The best order of 5 unequal line charges in a linear harmonic trap

5 classical particles move on the x axis: 4 of kind A (charge q = 1, trap energy 0.5x²) and 1 of kind B (charge q = 3, trap energy 1.5x²). A pair at distance r adds −qq′ ln r. Find the order in the ground state, and enclose its energy E₀.

Bounds, including the cost of other orders, are rounded outwards (lower ones down, upper ones up), and the closest rival's energy down and its slack up. Percentages come from the printed bounds.

Clusters first. Write each trap energy as kx²/2. The k total 7, so Lagrange's identity bounds the trap energy below by Σ_pairs kk′r²/14, and each pair can be minimized alone.
pair | number | energy | best r | minimum
AA | 6 | (1/14)r² − ln r | 2.646 | −0.4730
AB | 4 | (3/14)r² − 3 ln r | 2.646 | −1.4189
So E₀ ≥ −8.52. The sum of a triple's three such pair energies has the minimum (certified as below) AAA −1.0723 (×4), ABA −2.7555 (×6). Each pair lies in 3 triples, and dividing the total by 3 gives E₀ ≥ −6.95. The 5 clusters of 4, divided by 3, give −5.75.

In a fixed order each pair energy is convex in x′ − x, so it lies above its tangent at trial positions, a constant force qq′/r. The particles then decouple. With G the net force on one from the others, minimizing kx²/2 − Gx gives E ≥ E_trial − Σ (kx − G)²/(2k) for that whole order. Take AABAA at −2.57, −1.54, 0, 1.54, 2.57. For each later particle, a row gives the distance, the pair energy and the force on that particle.
A₁ | 1.03, −0.029559, 0.97087 | 2.57, −2.831718, 1.16732 | 4.11, −1.413423, 0.24331 | 5.14, −1.637053, 0.19455
A₂ | 1.54, −1.295347, 1.94805 | 3.08, −1.12493, 0.32468 | 4.11, −1.413423, 0.24331
B₃ | 1.54, −1.295347, 1.94805 | 2.57, −2.831718, 1.16732
A₄ | 1.03, −0.029559, 0.97087
particle | G | kx | slack
A₁ | −2.57605 | −2.57 | 1.8×10⁻⁵
A₂ | −1.54517 | −1.54 | 1.3×10⁻⁵
B₃ | 0 | 0 | 0
A₄ | 1.54517 | 1.54 | 1.3×10⁻⁵
A₅ | 2.57605 | 2.57 | 1.8×10⁻⁵
The rows' pair energies sum to −5.911753 − 3.8337 − 4.127065 − 0.029559, and the trap adds 8.976500. The minimum for AABAA is therefore in [−4.92564, −4.92557].

trial for AABAA | lower | upper | gap/(Σ_pairs qq′)
equal spacing 1.3 from −2.6, matched to the equilibrium | −5.54 | −4.70 | 4.7%
equilibrium rounded to 0.1 | −4.955 | −4.915 | 0.22%
equilibrium rounded to 0.01 | −4.925640 | −4.925576 | 0.00036%
equilibrium rounded to 0.001 | −4.92560790 | −4.92560709 | 4.5×10⁻⁶%
Here Σ_pairs qq′ = 18. Measured from the final upper bound, the cluster bounds leave 20%, 11% and 4.6%.

The closest rival, AAABA, taken at −2.6, −1.6, −0.7, 0.8, 2.5, has the unbalanced forces −0.0047, −0.005, 0.0249, −0.0324, 0.0172, so it can't go below its energy less its slack, −4.8559 − 0.0007 = −4.8566. Certifying all 3 orders (up to reflection) at their equilibria, in interval arithmetic, took under 0.01 s.
rank | order | spacings | E, at least
1 | AABAA | 1.03, 1.54, 1.54, 1.03 | −4.92560740
2 | AAABA | 1.00, 0.91, 1.49, 1.71 | −4.8561
3 | AAAAB | 0.99, 0.88, 0.86, 1.51 | −4.606
The first equilibrium's energy is at most −4.92560739. So −4.92560740 ≤ E₀ ≤ −4.92560739, and the ground state is AABAA. Any inequivalent order costs at least 0.069 more, about 0.38% of Σ_pairs qq′.